Raising a lower bound with dressed operators: 7 electrons in 6 orbitals of O=CHO···Cl···SiH₃ with Cl 1.91 Å from O2 and 2.82 Å from Si

The reacting complex O=CHO···Cl···SiH₃, with Cl 1.91 Å from O2 and 2.82 Å from Si, in a straight line. Bond lengths in Å: Si–H7 1.46. We keep 7 electrons in 6 localized ROHF/6-31G orbitals of the doublet, and freeze the other 50. Filled in the mean field: 1 = σ(Cl–O2), 2 = σ(Si–H7), 3 = p(O4). Half filled: 4 = p(O2) + sp(Si). Empty: 5 = σ*(O2–Cl–Si), 6 = σ*(Si–H7).

Let a_p and b_p remove an up and a down electron from orbital p, and E_pq = a_p†a_q + b_p†b_q. Then H = Σ h_pq E_pq + ½ Σ (pq|rs) (E_pq E_rs − δ_qr E_ps) is defined by these rounded integrals, with h_pq = h_qp and (pq|rs) = (qp|rs) = (rs|pq). Any others are set to zero. That can drop small repulsion integrals. With that and the rounding, this H is only a model of the active space. Energies are in millihartree.
h11 = −2159, h22 = −1856, h33 = −2037, h44 = −1609, h55 = −1627, h66 = −1201, h12 = 7, h13 = −2, h14 = −41, h15 = −21, h16 = 5, h23 = 1, h24 = −30, h25 = 16, h26 = 20, h34 = 3, h35 = 2, h45 = −148, h46 = −46, h56 = 31
(11|11) = 539, (11|22) = 129, (11|33) = 227, (11|44) = 258, (11|55) = 430, (11|66) = 133, (22|22) = 562, (22|33) = 91, (22|44) = 268, (22|55) = 185, (22|66) = 490, (33|33) = 733, (33|44) = 146, (33|55) = 194, (33|66) = 97, (44|44) = 322, (44|55) = 286, (44|66) = 273, (55|55) = 397, (55|66) = 190, (66|66) = 471
(14|14) = 60, (15|15) = 128, (24|24) = 21, (25|25) = 7, (26|26) = 120, (35|35) = 4, (45|45) = 96, (46|46) = 22, (56|56) = 8
(11|13) = −4, (11|14) = 77, (11|15) = 44, (11|24) = 13, (11|26) = 9, (11|34) = −10, (11|35) = −18, (11|45) = 141, (22|14) = −35, (22|15) = −9, (22|16) = −5, (22|24) = −25, (22|25) = 5, (22|26) = −81, (22|34) = −4, (22|45) = −80, (22|46) = 40, (22|56) = −24, (33|13) = −7, (33|14) = 24, (33|15) = 10, (33|24) = 5, (33|26) = 7, (33|34) = 25, (33|35) = 33, (33|45) = 46, (33|46) = −4, (44|12) = −4, (44|14) = −17, (44|24) = 21, (44|25) = −13, (44|26) = 33, (44|34) = −7, (44|35) = −6, (44|45) = −33, (55|14) = 27, (55|24) = 16, (55|25) = −7, (55|26) = 19, (55|34) = −9, (55|35) = −14, (55|45) = 77, (66|14) = −36, (66|15) = −10, (66|24) = −23, (66|25) = 5, (66|26) = −75, (66|34) = −4, (66|45) = −80, (66|46) = 25, (66|56) = −16
(13|14) = −6, (13|15) = −10, (14|15) = 75, (14|24) = −4, (14|25) = 4, (14|26) = −6, (14|45) = 51, (15|45) = 29, (24|25) = −12, (24|26) = 26, (24|46) = 6, (24|56) = −4, (25|26) = −14, (25|45) = 6, (25|46) = −5, (26|45) = −14, (26|46) = −21, (26|56) = 10, (35|45) = −6, (46|56) = −12

E₀ is the lowest energy of this finite-basis H for 7 electrons with total spin 1/2. ⟨H⟩ is linear in the moments γ_pq = ⟨E_pq⟩ and Γ(pq|rs) = ⟨E_pq E_rs⟩ − δ_qr γ_ps, the spin-free one- and two-electron reduced density matrices (RDMs). As H is real, we can take the state to be real, with γ_pq = γ_qp and Γ(pq|rs) = Γ(rs|pq) = Γ(qp|sr). Minimizing ⟨H⟩ over all values of the moments that meet a chosen set of necessary conditions is a semidefinite program, and gives a lower bound (the variational 2-RDM method, or bootstrap).

Our operators are the excitations E_pq, the triplet excitations M_pq = √6 b_p†a_q, the singlet pairs S_pq = b_q a_p + b_p a_q, the triplet pairs T_pq = √6 a_q a_p, the hole pairs S† and T†, and c_p = √2 a_p and c†. The square roots only clear fractions. Averaging a state over all directions of its spin leaves γ and Γ unchanged, so we always do so, for trial states too. Then γ and Γ determine the averages of our operators' products. Normal ordering gives
⟨E_pq†E_rs⟩ = δ_pr γ_qs + Γ(qp|rs)
⟨M_pq†M_rs⟩ = 3δ_pr γ_qs − Γ(qp|rs) − 2Γ(qs|rp)
⟨S_pq†S_rs⟩ = Γ(pr|qs) + Γ(ps|qr)
⟨T_pq†T_rs⟩ = Γ(pr|qs) − Γ(ps|qr)
⟨c_p†c_q⟩ = γ_pq
For holes, replace γ_pq by 2δ_pq − γ_pq, and add 2δ_pq w_rs + 2δ_rs w_pq − δ_ps w_rq − δ_rq w_ps to each Γ(pq|rs), where w = δ − γ.

The N-representability conditions that we impose are:
- Sum rules, two for the number of electrons and one for the total spin: Σ γ_pp = 7, Σ_r Γ(pq|rr) = 6γ_pq and Σ Γ(pq|qp) = −12.
- Box bounds: 0 ≤ γ_pp ≤ 2, 0 ≤ Γ(pp|qq) ≤ 4, and any other γ is within ±1 and Γ within ±2.
- ⟨A†A⟩ ≥ 0 for each single operator A above.
- The square O†O has ⟨O†O⟩ ≥ 0 for every real combination O of the operators in a chosen basis, so that their moment matrix ⟨A†B⟩ is positive semidefinite. It has a block for each type of operator, and the constant 1 counts as type E. Complete blocks give the P (S, T), Q (S†, T†) and G (E, M) conditions.

This H is small enough to diagonalize, so we do that first. To make a trial state, we take the main kets of the exact lowest state, and optimize and round their amplitudes. This trial state, which we don't normalize, gives an upper bound. In its kets, pq creates the singlet pair a_p†b_q† + a_q†b_p†, pp creates a_p†b_p†, and a lone p creates a_p†.
ψ = 200|11 22 33 4⟩ − 29|22 33 55 4⟩ + 21|22 33 45 1⟩ − 19|11 33 66 4⟩ + 18|22 33 44 5⟩ + 9|22 33 44 1⟩ + 8|15 22 33 4⟩ − 7|11 22 33 5⟩ + 7|22 33 55 1⟩ + 6|11 33 44 6⟩ − 4|11 33 66 2⟩ − 3|11 25 33 4⟩ + 3|11 33 56 4⟩ + 3|33 55 66 4⟩ − 2|11 33 44 5⟩ + 2|11 33 46 2⟩ − 2|11 33 56 2⟩ − 2|33 44 66 5⟩ − 2|33 45 66 1⟩
Its energy is U ≈ −8875.503, and its correlation energy, counted from its first ket, is 48. The orbitals hold 1.93, 1.98, 2.00, 1.01, 0.07 and 0.02 electrons, each rounded separately. By the gap we mean U minus the lower bound, and by a gain or loss a rise or fall of the lower bound. We also solve with complete blocks beforehand, and use that bound and E₀ to judge our progress and decide when to stop.

We start with these operators in the basis:
Complete blocks: S†
The bound is then −11521.

The solver's cost grows with the size of the moment matrix, so here we add dressed operators: fixed combinations of up to 6 terms, each of which takes only one row. To find candidates, we take the matrix that each block would have if it were complete, as 1 − θ times its value at the minimizer plus θ times its value in ψ. We search it for small submatrices with a negative eigenvalue, and round the lowest eigenvectors of the most promising. There are three ways to use each: imposing only its own square, adding it to the basis as one operator, so that it can mix with the others in its block, and adding each of its terms separately. Each way includes the one before. At each step we try each candidate as one operator, and keep the one that gains most. Afterwards we compare the three ways for the winner and a random sample of the others. Choices are made before rounding, and ties or very near ties are broken arbitrarily. Gains, losses and computed bounds follow from the rounded gaps, so a very small gain or loss shows as zero. Moments, matrix entries, weights and other diagnostics are each rounded from unrounded values, so they can disagree in the last digits, or show as zero when small. Numbers are computed in floating point unless they are called proved. Proved bounds are rounded outwards, and the windows between them come from the printed numbers. By the minimizer we mean the optimal moments, taken near their analytic centre if they aren't unique.

The dual solution is a certificate: it writes ⟨H⟩ as the bound plus nonnegative terms, such as weighted squares. A term's slack is its value in ψ, so the slacks add up to the gap and show where the bound, or ψ, falls short. In a tight certificate, an operator's square can therefore have a large weight only if the operator nearly annihilates ψ. A certificate's split into squares isn't unique, so squares that we quote in different places can come from different splits.

Step 1. The gap is 2645. We try 28 candidates, and show 5.
The off-diagonal moments that lower the minimizer's energy most, relative to ψ, are Γ(11|45) = −2 (−0.05 in ψ; coefficient 282 in ⟨H⟩, counting every term with this moment), Γ(22|45) = 2 (−0.02 in ψ; coefficient −160 in ⟨H⟩), Γ(45|66) = 2 (0.00 in ψ; coefficient −160 in ⟨H⟩) and Γ(14|45) = −2 (−0.16 in ψ; coefficient 102 in ⟨H⟩).
The minimizer has γ46 = −1 (0.00 in ψ; coefficient −92 in ⟨H⟩), γ26 = 1 (−0.01 in ψ; coefficient 40 in ⟨H⟩), γ24 = 1 (0.00 in ψ; coefficient −60 in ⟨H⟩), γ22 = 1.92, γ23 = −1, γ33 = 2.00, γ34 = 1, γ36 = 0, γ44 = 0.83 and γ66 = 0.08. For O = c6 + 0.9 c4 − 0.7 c2 − 0.5 c3,
⟨O†O⟩ = γ66 + 0.81γ44 + 0.49γ22 + 0.25γ33 + 1.8γ46 − 1.4γ26 − γ36 − 1.26γ24 − 0.9γ34 + 0.7γ23 = 2.19 (diagonal) − 6.06 (cross terms) = −3.87, against 2.3 in ψ.
θ | O | ⟨O†O⟩ | in ψ | gain from its square | as one operator | as separate terms
0 | E14 − E26 + E54 + 0.8 E33 + 0.8 E45 − 0.8 E62 | −36 | 4.1 | 211 | 211 | 572
0.7 | E14 − 0.8 E22 + 0.8 E33 + 0.8 E45 + 0.8 E54 − 0.8 E66 | −29 | 0.5 | 978 | 978 | 1202
0.7 | E34 + 0.8 E36 − 0.6 E31 | −7.6 | 0 | 21 | 21 | 205
0 | c6 + 0.9 c4 − 0.7 c2 − 0.5 c3 | −3.9 | 2.3 | 5 | 5 | 62
0.7 | c2† − c3† − 0.9 c1† | −5.5 | 0.08 | 9 | 9 | 33
We keep E14 − 0.8 E22 + 0.8 E33 + 0.8 E45 + 0.8 E54 − 0.8 E66. The sum E22 + E66 counts the electrons in σ(Si–H7) and σ*(Si–H7) together, and that number fluctuates much less than its parts: its variance is 0.0024 in ψ, against 0.039 for E66 alone.

Step 2. The gap is 1667. We try 26 candidates, and show 4.
Slack in each block or other part of the certificate, leaving out any that rounds to zero: box bounds 1348, single operators 19, E 20, S† 280.
Off the diagonal, the energy is lowered most by Γ(22|45) = 2 (−0.02 in ψ; coefficient −160 in ⟨H⟩), Γ(45|66) = 2 (0.00 in ψ; coefficient −160 in ⟨H⟩), γ45 = 1 (−0.01 in ψ; coefficient −296 in ⟨H⟩) and Γ(11|45) = −1.08 (−0.05 in ψ; coefficient 282 in ⟨H⟩).
The minimizer has Γ(14|51) = 2 (0.03 in ψ; coefficient 150 in ⟨H⟩), γ45 = 1 (−0.01 in ψ; coefficient −296 in ⟨H⟩), γ44 = 1.00, γ55 = 0.05, Γ(14|41) = −0.90 and Γ(15|51) = 0.03. For O = E14 − E15,
⟨O†O⟩ = [γ44 + Γ(14|41)] + [γ55 + Γ(15|51)] − 2[γ45 + Γ(14|51)] = 0.10 + 0.08 − 6.00 = −5.82, against 0.07 in ψ.
θ | O | ⟨O†O⟩ | in ψ | gain from its square | as one operator | as separate terms
0 | E14 − E15 | −5.8 | 0.07 | 228 | 241 | 258
0 | T14† + T15† | −12 | <0.1 | 240 | 240 | 240
0 | c4 + c6 − 0.7 c2 − 0.7 c5 − 0.4 c3 | −5.5 | 2.4 | 21 | 21 | 109
0.7 | c6 − 0.7 c5 + 0.5 c4 − 0.2 c2 − 0.1 c3 | −2.1 | 0.41 | 15 | 15 | 109
We keep E14 − E15. Since E15 takes an electron from the nearly empty σ*(O2–Cl–Si), it nearly annihilates ψ, and its square averages to only 0.050 there.

Step 3. The gap is 1426. We try 26 candidates, and show 4.
Terms with most slack, taking at most one from each block: the square of S45† + 0.47 S55† + 0.18 S11† − 0.07 S35† + … with weight 98 has 172; 57(2 + Γ(11|45)) has 111.
The minimizer has γ23 = −1 (0.00 in ψ; coefficient 2 in ⟨H⟩) and γ12 = −1 (0.00 in ψ; coefficient 14 in ⟨H⟩). For A = c2†, B = c1†, C = c3† and D = c6†,
⟨A†A⟩ = 2 − γ22 = 0.06
⟨A†B⟩ = −γ12 = 1, ⟨B†B⟩ = 2 − γ11 = 0.14
⟨A†C⟩ = −γ23 = 1, ⟨B†C⟩ = −γ13 = −1, ⟨C†C⟩ = 2 − γ33 = 0.00
⟨A†D⟩ = −γ26 = −1, ⟨B†D⟩ = −γ16 = 0.31, ⟨C†D⟩ = −γ36 = 0, ⟨D†D⟩ = 2 − γ66 = 1.94
So O = A − 0.9B − 0.9C + 0.3D has ⟨O†O⟩ = −5.6, against 0.27 in ψ.
θ | O | ⟨O†O⟩ | in ψ | gain from its square | as one operator | as separate terms
0 | E14 + E54 − 0.8 E26 + 0.8 E55 − 0.7 E62 + 0.6 E11 | −30 | 2.8 | 278 | 283 | 484
0 | E45 − 0.9 E26 + 0.9 E41 | −11 | 0.5 | 101 | 133 | 209
0.7 | T14† + 0.9 T12† + 0.6 T45† | −22 | 0.9 | 74 | 74 | 141
0 | c2† − 0.9 c1† − 0.9 c3† + 0.3 c6† | −5.6 | 0.27 | 9 | 9 | 82
We keep E14 + E54 − 0.8 E26 + 0.8 E55 − 0.7 E62 + 0.6 E11. The sum E11 + E55 counts the electrons in σ(Cl–O2) and σ*(O2–Cl–Si) together, and that number fluctuates much less than its parts: its variance is 0.013 in ψ, against 0.12 for E11 alone.

Step 4. The gap is 1143. We try 27 candidates, and show 5.
Off the diagonal, the energy is lowered most by Γ(11|45) = −2 (−0.05 in ψ; coefficient 282 in ⟨H⟩), Γ(26|66) = 1.25 (0.00 in ψ; coefficient −150 in ⟨H⟩), Γ(14|45) = −2 (−0.16 in ψ; coefficient 102 in ⟨H⟩) and Γ(45|55) = −1.04 (0.02 in ψ; coefficient 154 in ⟨H⟩).
The minimizer has Γ(26|66) = 1.25 (0.00 in ψ; coefficient −150 in ⟨H⟩), Γ(22|66) = 0.03, Γ(26|62) = 0.03 and Γ(66|66) = 0. For O = S26 − S66,
⟨O†O⟩ = [Γ(22|66) + Γ(26|62)] + 2Γ(66|66) − 4Γ(26|66) = 0.06 + 0.00 − 5.00 = −4.94, against 0.03 in ψ.
θ | O | ⟨O†O⟩ | in ψ | gain from its square | as one operator | as separate terms
0.7 | E35 − 0.9 E45 − 0.7 E11 + 0.6 E22 + 0.6 E66 − 0.5 E42 | −19 | 0.3 | 64 | 79 | 409
0 | S26 − S66 | −4.9 | 0.03 | 114 | 114 | 114
0 | T14† + 0.9 T12† + 0.8 T45† | −25 | 1.6 | 60 | 60 | 80
0.7 | T14† + 0.9 T12† + 0.6 T45† | −22 | 0.9 | 63 | 63 | 80
0.7 | c6 + 0.4 c4 − 0.2 c2 + 0.1 c1 − 0.1 c3 | −1.2 | 0.30 | 9 | 9 | 53
We keep S26 − S66. Since S66 takes an electron from the nearly empty σ*(Si–H7), it nearly annihilates ψ, and its square averages to only 0.037 there.

Step 5. The gap is 1029. We try 27 candidates, and show 6.
Terms with most slack: the square of S45† + 0.48 S55† + 0.26 S11† − 0.09 S35† + … with weight 87 has 147; 28(2 + Γ(22|46)) has 56; 24(2 − Γ(24|66)) has 48.
The minimizer has Γ(46|66) = −1.64 (0.00 in ψ; coefficient 50 in ⟨H⟩), γ66 = 0.14, Γ(44|66) = 0.11, Γ(46|64) = −0.11 and Γ(66|66) = 0. For O = M46 − M66,
⟨O†O⟩ = [3γ66 − 2Γ(44|66) − Γ(46|64)] + [3γ66 − 3Γ(66|66)] + 6Γ(46|66) = 0.31 + 0.42 − 9.84 = −9.11, against 0.05 in ψ.
θ | O | ⟨O†O⟩ | in ψ | gain from its square | as one operator | as separate terms
0 | E46 + 0.8 E44 − 0.7 E42 − 0.6 E25 − 0.6 E52 + 0.6 E66 | −21 | 2.0 | 54 | 108 | 279
0 | M46 − M66 | −9.1 | 0.05 | 8 | 8 | 9
0 | M26 + M46 | −5.4 | 0.08 | 53 | 53 | 53
0.7 | T26 − 0.7 T25 + 0.7 T45 | −11 | 0.1 | 9 | 9 | 36
0 | T45 + 0.9 T12 + 0.8 T14 + 0.8 T15 + 0.7 T26 | −36 | 6.1 | 35 | 35 | 131
0.7 | c3† − 0.9 c2† + 0.8 c1† | −4.4 | 0.06 | 8 | 8 | 32
We keep E46 + 0.8 E44 − 0.7 E42 − 0.6 E25 − 0.6 E52 + 0.6 E66.

Step 6. The gap is 921. We try 28 candidates, and show 6.
Slack by part: box bounds 603, single operators 18, E 56, S 1, S† 243.
The minimizer has Γ(56|56) = −1.61 (0.00 in ψ; coefficient 8 in ⟨H⟩). For A = S55, B = S66, C = S15 and D = S25,
⟨A†A⟩ = 2Γ(55|55) = 0
⟨A†B⟩ = 2Γ(56|56) = −3.22, ⟨B†B⟩ = 2Γ(66|66) = 0
⟨A†C⟩ = 2Γ(15|55) = −0.90, ⟨B†C⟩ = 2Γ(16|56) = −1.13, ⟨C†C⟩ = Γ(11|55) + Γ(15|51) = 0.36
⟨A†D⟩ = 2Γ(25|55) = −1.47, ⟨B†D⟩ = 2Γ(26|56) = −0.59, ⟨C†D⟩ = Γ(12|55) + Γ(15|52) = −0.81, ⟨D†D⟩ = Γ(22|55) + Γ(25|52) = 0.28
So O = A + B + 0.5C + 0.5D has ⟨O†O⟩ = −11, against 0.2 in ψ.
θ | O | ⟨O†O⟩ | in ψ | gain from its square | as one operator | as separate terms
0.7 | E45 + 0.8 E26 + 0.7 E41 | −8.7 | 0.29 | 51 | 133 | 163
0 | S55 + S66 + 0.5 S15 + 0.5 S25 | −11 | 0.2 | 27 | 43 | 51
0 | T25 + T45 − 0.9 T56 − 0.8 T26 − 0.5 T46 | −40 | 0.3 | 56 | 56 | 161
0.7 | T26 − 0.9 T45 − 0.8 T25 | −17 | 0.2 | 29 | 29 | 69
0 | T25 − T26 − T56 | −21 | 0.2 | 86 | 86 | 110
0 | c5 + 0.6 c1 + 0.6 c2 | −1.5 | 1.4 | 12 | 12 | 24
We keep E45 + 0.8 E26 + 0.7 E41.

Step 7. The gap is 788. We try 25 candidates, and show 6.
Off the diagonal, the energy is lowered most by Γ(22|45) = 2 (−0.02 in ψ; coefficient −160 in ⟨H⟩), γ45 = 1 (−0.01 in ψ; coefficient −296 in ⟨H⟩), Γ(22|46) = −2 (0.00 in ψ; coefficient 80 in ⟨H⟩) and Γ(11|14) = −0.98 (−0.04 in ψ; coefficient 154 in ⟨H⟩).
The minimizer has γ45 = 1 (−0.01 in ψ; coefficient −296 in ⟨H⟩), γ25 = −1 (−0.03 in ψ; coefficient 32 in ⟨H⟩), γ24 = 1 (0.00 in ψ; coefficient −60 in ⟨H⟩), γ22 = 1.88, γ44 = 1.02 and γ55 = 0.38. For O = c5 − 0.8 c4 + 0.6 c2,
⟨O†O⟩ = γ55 + 0.64γ44 + 0.36γ22 − 1.6γ45 + 1.2γ25 − 0.96γ24 = 0.38 + 0.65 + 0.68 − 1.60 − 1.20 − 0.96 = −2.05, against 1.4 in ψ.
θ | O | ⟨O†O⟩ | in ψ | gain from its square | as one operator | as separate terms
0 | E22 − E65 − 0.9 E33 − 0.9 E56 + 0.8 E46 + 0.8 E64 | −36 | 0.8 | 74 | 103 | 258
0 | E21 + E24 + 0.6 E55 | −8.9 | 0.07 | 17 | 22 | 111
0.7 | M46 − 0.9 M16 + 0.8 M26 + 0.6 M55 + 0.5 M22 | −23 | 0.1 | 31 | 31 | 71
0.7 | T26 − 0.9 T25 + 0.9 T56 − 0.8 T45 + 0.4 T12 | −40 | 1.1 | 73 | 73 | 162
0 | c5 − 0.8 c4 + 0.6 c2 | −2.1 | 1.4 | 20 | 20 | 25
0.7 | c5 − 0.3 c4 + 0.2 c2 + 0.1 c1 | −0.74 | 0.25 | 22 | 22 | 28
We keep E22 − E65 − 0.9 E33 − 0.9 E56 + 0.8 E46 + 0.8 E64. To see why E22 and E33 go together, note that E22|11 22 33 4⟩ = E33|11 22 33 4⟩. So this ket of ψ is annihilated by E22 − E33. Its square averages to 0.043 in ψ, against 4.0 for E22 alone.

Step 8. The gap is 685. We try 24 candidates, and show 6.
Slack by part: box bounds 380, single operators 17, E 61, S 1, S† 226.
Terms with most slack: the square of S45† + 0.51 S55† + 0.33 S11† − 0.11 S35† + … with weight 71 has 125; the square of E54 + 0.93 E45 − 0.73 E66 − 0.67 E22 + … with weight 43 has 43.
The minimizer has Γ(24|66) = 2 (0.00 in ψ; coefficient −46 in ⟨H⟩), γ66 = 0.14, Γ(22|66) = 0.00, Γ(26|62) = 0.00, Γ(26|64) = −0.83, Γ(44|66) = 0.14 and Γ(46|64) = −0.14. For O = M26 + M46,
⟨O†O⟩ = [3γ66 − 2Γ(22|66) − Γ(26|62)] + [3γ66 − 2Γ(44|66) − Γ(46|64)] − 2[2Γ(24|66) + Γ(26|64)] = 0.42 + 0.28 − 6.34 = −5.64, against 0.08 in ψ.
θ | O | ⟨O†O⟩ | in ψ | gain from its square | as one operator | as separate terms
0.7 | E65 + 0.8 E56 − 0.8 E66 + 0.7 E11 − 0.7 E22 − 0.7 E25 | −23 | 0.1 | 51 | 63 | 274
0 | M26 + M46 | −5.6 | 0.08 | 30 | 30 | 31
0.7 | M14 + M16 − 0.8 M15 − 0.6 M22 − 0.4 M44 | −25 | 0.7 | 29 | 29 | 89
0 | T12† + T24† + 0.7 T45† | −21 | 1.4 | 11 | 11 | 20
0.7 | T12† + T24† + 0.7 T25† + 0.7 T45† + 0.4 T46† | −35 | 1.8 | 22 | 22 | 46
0.7 | c6 − 0.8 c5 − 0.1 c2 | −0.65 | 0.085 | 1 | 1 | 7
We keep E65 + 0.8 E56 − 0.8 E66 + 0.7 E11 − 0.7 E22 − 0.7 E25. The sum E22 + E66 counts the electrons in σ(Si–H7) and σ*(Si–H7) together, and that number fluctuates much less than its parts: its variance is 0.0024 in ψ, against 0.042 for E22 alone.

Step 9. The gap is 622. We try 23 candidates, and show 4.
The minimizer has γ45 = 0.95 (−0.01 in ψ; coefficient −296 in ⟨H⟩), γ25 = −1 (−0.03 in ψ; coefficient 32 in ⟨H⟩), γ24 = 1 (0.00 in ψ; coefficient −60 in ⟨H⟩), γ22 = 1.83, γ44 = 1.00 and γ55 = 0.57. For O = c5 − 0.8 c4 + 0.7 c2,
⟨O†O⟩ = γ55 + 0.64γ44 + 0.49γ22 − 1.6γ45 + 1.4γ25 − 1.12γ24 = 0.57 + 0.64 + 0.90 − 1.52 − 1.40 − 1.12 = −1.93, against 1.7 in ψ.
θ | O | ⟨O†O⟩ | in ψ | gain from its square | as one operator | as separate terms
0 | E54 − 0.8 E52 + 0.6 E16 − 0.6 E22 − 0.6 E53 − 0.6 E64 | −20 | 4.7 | 33 | 99 | 243
0.7 | S44 − S45 | −3.8 | 0.02 | 19 | 33 | 33
0.7 | T12† + 0.9 T24† + 0.9 T26† + 0.4 T25† + 0.3 T46† | −29 | 0.3 | 40 | 40 | 84
0 | c5 − 0.8 c4 + 0.7 c2 | −1.9 | 1.7 | 25 | 25 | 26
We keep E54 − 0.8 E52 + 0.6 E16 − 0.6 E22 − 0.6 E53 − 0.6 E64.

Step 10. The gap is 523. We try 25 candidates, and show 5.
Off the diagonal, the energy is lowered most by γ45 = 0.80 (−0.01 in ψ; coefficient −296 in ⟨H⟩), Γ(22|45) = 0.94 (−0.02 in ψ; coefficient −160 in ⟨H⟩) and Γ(11|14) = −0.97 (−0.04 in ψ; coefficient 154 in ⟨H⟩).
The minimizer has γ14 = −1 (−0.05 in ψ; coefficient −82 in ⟨H⟩) and Γ(12|24) = −2 (0.05 in ψ; coefficient 0 in ⟨H⟩). For A = T12† and B = T24†,
⟨A†A⟩ = 6 − 3γ11 − 3γ22 + Γ(11|22) − Γ(12|21) = 0.20
⟨A†B⟩ = 3γ14 + Γ(12|24) − Γ(14|22) = −6.00, ⟨B†B⟩ = 6 − 3γ22 − 3γ44 + Γ(22|44) − Γ(24|42) = 0
So O = A + B has ⟨O†O⟩ = −12, against less than 0.1 in ψ.
θ | O | ⟨O†O⟩ | in ψ | gain from its square | as one operator | as separate terms
0 | E56 − 0.9 E21 − 0.9 E24 + 0.7 E55 + 0.6 E51 | −23 | 0.7 | 35 | 50 | 195
0 | M16 − M66 + 0.8 M36 − 0.8 M56 − 0.6 M42 | −31 | 1.1 | 10 | 10 | 39
0 | T25 + T26 − 0.9 T15 − 0.9 T45 + 0.7 T35 | −43 | 0.4 | 12 | 12 | 49
0 | T12† + T24† | −12 | <0.1 | 24 | 24 | 24
0.7 | c6 + 0.9 c5 + 0.3 c1 + 0.2 c2 + 0.1 c3 | −1.7 | 0.32 | 9 | 9 | 16
We keep E56 − 0.9 E21 − 0.9 E24 + 0.7 E55 + 0.6 E51.

Step 11. The gap is 473. We try 29 candidates, and show 5.
Slack by part: box bounds 217, single operators 13, E 88, S 1, S† 154.
Terms with most slack: the square of S45† + 0.46 S55† + 0.4 S11† − 0.21 S14† + … with weight 55 has 86; the square of E54 + 0.83 E45 − 0.71 E66 − 0.59 E22 + … with weight 56 has 53.
The minimizer has Γ(16|52) = 2 (0.00 in ψ; coefficient 0 in ⟨H⟩) and Γ(12|56) = −1.96 (0.00 in ψ; coefficient 0 in ⟨H⟩). For A = T26, B = T15 and C = T25,
⟨A†A⟩ = Γ(22|66) − Γ(26|62) = 0
⟨A†B⟩ = Γ(12|56) − Γ(16|52) = −3.96, ⟨B†B⟩ = Γ(11|55) − Γ(15|51) = 0
⟨A†C⟩ = Γ(22|56) − Γ(25|62) = −3.63, ⟨B†C⟩ = Γ(12|55) − Γ(15|52) = −2.38, ⟨C†C⟩ = Γ(22|55) − Γ(25|52) = 0.58
So O = A + 0.9B + 0.8C has ⟨O†O⟩ = −16, against 0.2 in ψ.
θ | O | ⟨O†O⟩ | in ψ | gain from its square | as one operator | as separate terms
0.7 | E21 + E26 + 0.9 E55 | −11 | 0.1 | 8 | 39 | 93
0 | M16 + 0.9 M12 − 0.9 M22 − 0.9 M56 | −22 | 0.2 | 35 | 35 | 43
0 | S55 + 0.8 S25 − 0.8 S35 + 0.7 S15 − 0.4 S46 | −10 | 0.2 | 8 | 11 | 50
0 | T26 + 0.9 T15 + 0.8 T25 | −16 | 0.2 | 19 | 19 | 21
0 | c3† + 0.9 c1† | −1.6 | 0.06 | 23 | 23 | 25
We keep E21 + E26 + 0.9 E55.

With 11 dressed operators, the bound is −9310 and the gap is 434. We stop here to keep the program small. The operators' squares alone would leave a gap of 1072, and their separate terms (27 operators) would leave 61.5.
For comparison, a greedy search with up to 11 plain operators, which also adds many operators at once and prunes them, picks these, with the gap after each: T14† and T15† → 2252; T45† → 2017; T34 and T35 → 1692; T13 → 1589; the constant, E14, E22, E45 and E66 → 1230.

Completing every block, which gives all of P, Q and G, would leave a gap of 4.69. Adding the T1 and T2 conditions as well, ⟨O†O + OO†⟩ ≥ 0 for every cubic O, would leave 0.748.

The sum-of-squares certificate for the conditions that we chose, rounded to rational numbers and verified in exact arithmetic, proves E₀ ≥ −9310. These are some of its main squares:
weight | operator | slack
208 | S26† − 0.24 S22† + 0.15 S24† − 0.12 S46† + … | 3
196 | S33† + 0.1 S35† + 0.07 S34† + … | 0.02
189 | S15† + 0.62 S14† + 0.11 S11† − 0.05 S13† + … | 0.2
179 | S35† − 0.03 S55† − 0.03 S11† + … | 1
115 | S22† + 0.24 S66† + 0.08 S46† − 0.08 S24† + … | 10
43 | S26 − S66 | 1

With the trial state, we have proved −9310 ≤ E₀ ≤ −8875, a window of 435, or 9.1 times ψ's correlation energy. Our earlier diagonalization gave E₀ ≈ −8876, so the lower bound is off by 434 and the upper by 1.